The second electron miniband of a GaAs/AlGaAs superlattice with six layers in 23.2 nm

At zero in-plane momentum, an electron's envelope u(z) has H = −(d/dz) p (d/dz) + V, with p = (38.1/m) meV nm² for a relative mass m. These model layers repeat without end:

layer | material | d (nm) | V (meV) | m
1 | Al0.3Ga0.7As | 3.5 | 250 | 0.092
2 | GaAs | 8 | 0 | 0.067
3 | Al0.1Ga0.9As | 1 | 85 | 0.075
4 | Al0.3Ga0.7As | 1.2 | 250 | 0.092
5 | GaAs | 6 | 0 | 0.067
6 | Al0.1Ga0.9As | 3.5 | 85 | 0.075

Enclose miniband 2 for all Bloch vectors, in meV.

All bounds are rounded outwards (lower ones down, upper ones up). Widths, gaps and percentages come from the printed bounds.

A free (Neumann) cut lets u jump, so it can only lower the levels. A hard (Dirichlet) one forces u = 0, and can only raise them. Neither leaves any dependence on the Bloch vector. Cutting all six interfaces leaves boxes with levels V + p(jπ/d)², from j = 0 if free and j = 1 if hard. Here p ≈ 414, 569, 508, 414, 569, 508 and pπ²/d² ≈ 334, 87.7, 5014, 2838, 156, 409. Rounded outwards, the free levels start 0, 0, 85 and the hard ones 88, 156, 351.

Cutting through the middles of layers 1 and 4 leaves two wells.

between layers | lowest free levels ≥ | lowest hard levels ≤
1 and 4 | 31.9, 127.3 | 44.9, 180.2
4 and 1 | 37.2, 144.9 | 60.8, 201.8

Sorted, these put miniband 2 in [37.2, 60.8] and miniband 3 above 127.3, which proves a gap between them.

Each level is certified by a count. A layer's solution with end values u and w gives ⟨H − E⟩ = a(u² + w²) − 2buw, where q = √(|E − V|/p), a = pq cot qd and b = pq/sin qd (hyperbolic if E < V). Adding these forms gives an exact Schur complement, a cyclic matrix in which neighbouring interfaces couple by −b (the last by +b if u is antiperiodic). So the levels below E number Σ ⌊qd/π⌋, over layers with E > V, plus that matrix's negative pivots (Wittrick–Williams).

By Floquet theory the bottom of miniband 2 is the second antiperiodic level. At E = 51.5, with p and q unrounded in the later columns:

layer | E − V | q | qd | a | b
1 | −198.5 | 0.6923 | 2.423 | 291.26 | 51.23
2 | 51.5 | 0.3009 | 2.408 | −189.66 | 255.46
3 | −33.5 | 0.2568 | 0.257 | 519.12 | 502.46
4 | −198.5 | 0.6923 | 0.831 | 421.08 | 308.39
5 | 51.5 | 0.3009 | 1.806 | −40.94 | 175.96
6 | −33.5 | 0.2568 | 0.899 | 182.27 | 127.30

From the interface before layer 1, the diagonal is 473.53, 101.60, 329.46, 940.20, 380.14, 141.33 and the corner entry 127.30. These rounded entries have pivots 474, 96.1, −350, 1662, 323, 0.48, of the same signs as the exact ones, so the count is 0 + 1 = 1 and the bottom is above 51.5.

The top of miniband 2 is the second periodic level. At E = 53.3:

layer | E − V | q | qd | a | b
1 | −196.7 | 0.6892 | 2.412 | 290.033 | 51.573
2 | 53.3 | 0.3062 | 2.449 | −209.925 | 272.723
3 | −31.7 | 0.2498 | 0.250 | 518.523 | 502.755
4 | −196.7 | 0.6892 | 0.827 | 420.420 | 308.696
5 | 53.3 | 0.3062 | 1.837 | −47.456 | 180.448
6 | −31.7 | 0.2498 | 0.874 | 180.369 | 128.177

From the interface before layer 1, the diagonal is 470.402, 80.108, 308.598, 938.943, 372.964, 132.913 and the corner entry −128.177. These rounded entries have pivots 470, 74.5, −690, 1305, 300, −0.056, of the same signs as the exact ones, so the count is 0 + 2 = 2 and the top is below 53.3.

Bisecting on the same count gives the levels for each choice of cut:

cut at | bottom ≥ | top ≤ | excess over the last row's width | time
every interface | 0 | 156 | 8764% | –
every barrier | 37.2 | 60.8 | 1241% | 0.3 s
middle of layer 1 only | 51.50 | 53.37 | 6.3% | 0.1 s on average
middle of layer 2 only | 41.7 | 128.2 | 4815% | –
middle of layer 3 only | 45.24 | 53.46 | 367% | –
middle of layer 4 only | 37.5 | 60.3 | 1195% | –
middle of layer 5 only | 41.5 | 132.7 | 5082% | –
middle of layer 6 only | 44.4 | 63.8 | 1002% | –
no cut | 51.54 | 53.30 | – | 72 ms

The free cut in layer 4 loses about 14 at the bottom. Adding γu² just after it and subtracting γu² just before it changes nothing in the uncut crystal, but makes the bound 48.04 at γ = 220, 51.53 at γ = 450 and 46.43 at γ = 890 meV nm. These γ are chosen from the uncut crystal's edge state, as about half, once and twice its p(du/dz)/u ≈ 445 there.

With no cut, the bottom is also at most 51.55 and the top at least 53.29, so the width lies in [1.74, 1.76]. Miniband 1 ends in [34.73, 34.74], so the gap below lies in [16.80, 16.82]. Miniband 3 starts in [135.10, 135.11], so the gap above lies in [81.80, 81.82].